Quantum bond vibrations in a C₁₈H₁₂ skeleton with one five-membered ring, two six-membered rings and one seven-membered ring

In a Su–Schrieffer–Heeger model without Coulomb terms, 18 π electrons in all, each of spin ½, move on 18 carbon atoms, bonded along 1–2–3–4–5–6–7–8–9–10–1, 4–8, 6–14–13–12–11–7, 12–18–17–16–15–13. The one-electron matrix h has −t on each of the 21 bonds, and each t is the coordinate of its own untruncated oscillator, with the potential (t − 1)²/κ and the quantum ω. In units of an unstrained bond's hopping, κ = 0.4 and ω = 0.05. Enclose the ground energy E, counted from the free oscillators' zero-point energy.

Bounds are rounded outwards (lower ones down, upper ones up), and both terms of a bond's energy are rounded so as to lower it. The tables' gaps come from the printed numbers.

At t = 1, det(x + h) = x¹⁸ − 21x¹⁶ + 180x¹⁴ − 2x¹³ − 819x¹² + 22x¹¹ + 2154x¹⁰ − 84x⁹ − 3339x⁸ + 132x⁷ + 2976x⁶ − 68x⁵ − 1412x⁴ − 18x³ + 299x² + 16x − 16. The occupied Hückel levels are −2.508, −2.159, −1.742, −1.456, −1.354, −1.243, −0.940, −0.737, −0.233, which before rounding give −24.745. A Lewis structure that doubles 1–10, 2–3, 4–5, 6–14, 7–11, 8–9, 12–18, 13–15, 16–17, at t = 1.4, gives E ≤ −9·2.4 = −21.6.

At any geometry the electrons' energy is at least −tr|X|, with X = h − μ, and tr|X| ≤ tr(A + XA⁻¹X)/2 for every matrix A > 0. That is quadratic in the t's, so H lies above a set of softened harmonic oscillators. For μ = 0 and a diagonal A, each atom adds −A/2. A bond gains −ct², with c the mean of 1/A on its two atoms, and its ground energy is −c/(1 − κc) + (ω/2)(√(1 − κc) − 1).
A = 1.9, as in McClelland's bound, gives E ≥ −18·0.95 − 21(0.6667 + 0.0028) = −31.1595. Better, take A = 1.8 on the twelve atoms with two bonds and 2.2 on the six atoms with three bonds:
seven bonds of type 2–2: c = 5/9, 1 − κc = 7/9, energy −0.7143 − 0.003
ten bonds of type 2–3: c = 50/99, 1 − κc = 79/99, energy −0.633 − 0.0027
four bonds of type 3–3: c = 5/11, 1 − κc = 9/11, energy −0.5556 − 0.0024
So E ≥ −(12·1.8 + 6·2.2)/2 − 7·0.7173 − 10·0.6357 − 4·0.558 = −31.0101.

From above, relaxing the bonds to t = 1 + κp, with p the bond order, moves the levels to −3.06, −2.66, −2.17, −1.83, −1.68, −1.56, −1.14, −0.94, −0.32, at an elastic cost of 2.997. From the unrounded levels, that determinant gives E ≤ −27.731, and mixing in states with one phonon and one electron–hole pair gives E ≤ −27.755 (40 ms). The unrounded levels' HOMO–LUMO gap goes from 0.592 to 0.808. The tables give upper minus lower bound relative to the upper bound's gain over Hückel, here 3.010. The choice A = |X|, with μ at the Fermi level, makes the inequality exact at one geometry. At the relaxed one its diagonal is 1.59, 1.64, 1.55, 1.93, 1.50, 1.96, 1.92, 1.85, 1.57, 1.63, 1.55, 1.96, 1.97, 1.53, 1.61, 1.67, 1.67, 1.62. The first two rows are worked above, and each later bound is a separate certificate with a full matrix A.
A | E ≥ | gap
a number | −31.1595 | 113%
by number of bonds | −31.0101 | 108%
|X| with every t ≈ 1.24 | −27.859 | 3.5%
|X| at the relaxed geometry | −27.829 | 2.5%
optimized (0.1 s) | −27.828 | 2.4%

At the relaxed geometry the comparison potential touches the true one and is convex, so for classical nuclei that geometry is the global minimum (to 10⁻⁶ in energy). The optimized A leaves frequencies of 0.71 to 0.90 times ω. Against the determinant it loses 0.097, 0.85% of that in the potential's minimum and 99.15% in zero-point energy, while the phonon admixture gains 0.024. Uncertified:
bonds | Hückel p | relaxed t | mean t in the lower bound
1–2 | 0.59 | 1.22 | 1.23
1–10 | 0.68 | 1.28 | 1.28
2–3 | 0.71 | 1.29 | 1.29
3–4 | 0.53 | 1.20 | 1.20
4–5, 8–9 | 0.65 | 1.27 | 1.27
4–8 | 0.42 | 1.16 | 1.16
5–6, 13–15 | 0.54 | 1.21 | 1.21
6–7 | 0.47 | 1.19 | 1.19
6–14 | 0.61 | 1.25 | 1.25
7–8 | 0.47 | 1.18 | 1.18
7–11 | 0.64 | 1.26 | 1.26
9–10 | 0.61 | 1.23 | 1.23
11–12, 16–17 | 0.59 | 1.23 | 1.23
12–13 | 0.49 | 1.20 | 1.20
12–18 | 0.55 | 1.21 | 1.21
13–14 | 0.60 | 1.24 | 1.24
15–16, 17–18 | 0.73 | 1.30 | 1.30

one change | range of relaxed t | E ≥, relaxed A | E ≥, optimized A | E ≤ | gap
ω = 0.03 | as above | −27.790 | −27.789 | −27.745 | 1.5%
ω = 0.3 | as above | −28.312 | −28.284 | −27.856 | 14%
ω = 0.5 | as above | −28.698 | −28.630 | −27.922 | 22%
ω = 1 | as above | −29.664 | −29.440 | −28.051 | 42%
κ = 0.1 | 1.04 to 1.07 | −25.517 | −25.517 | −25.496 | 2.8%
κ = 0.2 | 1.08 to 1.15 | −26.288 | −26.287 | −26.248 | 2.6%
κ = 0.3 | 1.12 to 1.22 | −27.058 | −27.057 | −27.001 | 2.5%
κ = 1.2 | 1.40 to 1.99 | −34.024 | −34.020 | −33.843 | 1.9%
κ = 1.5 | 1.47 to 2.29 | unstable | −36.376 | −36.172 | 1.8%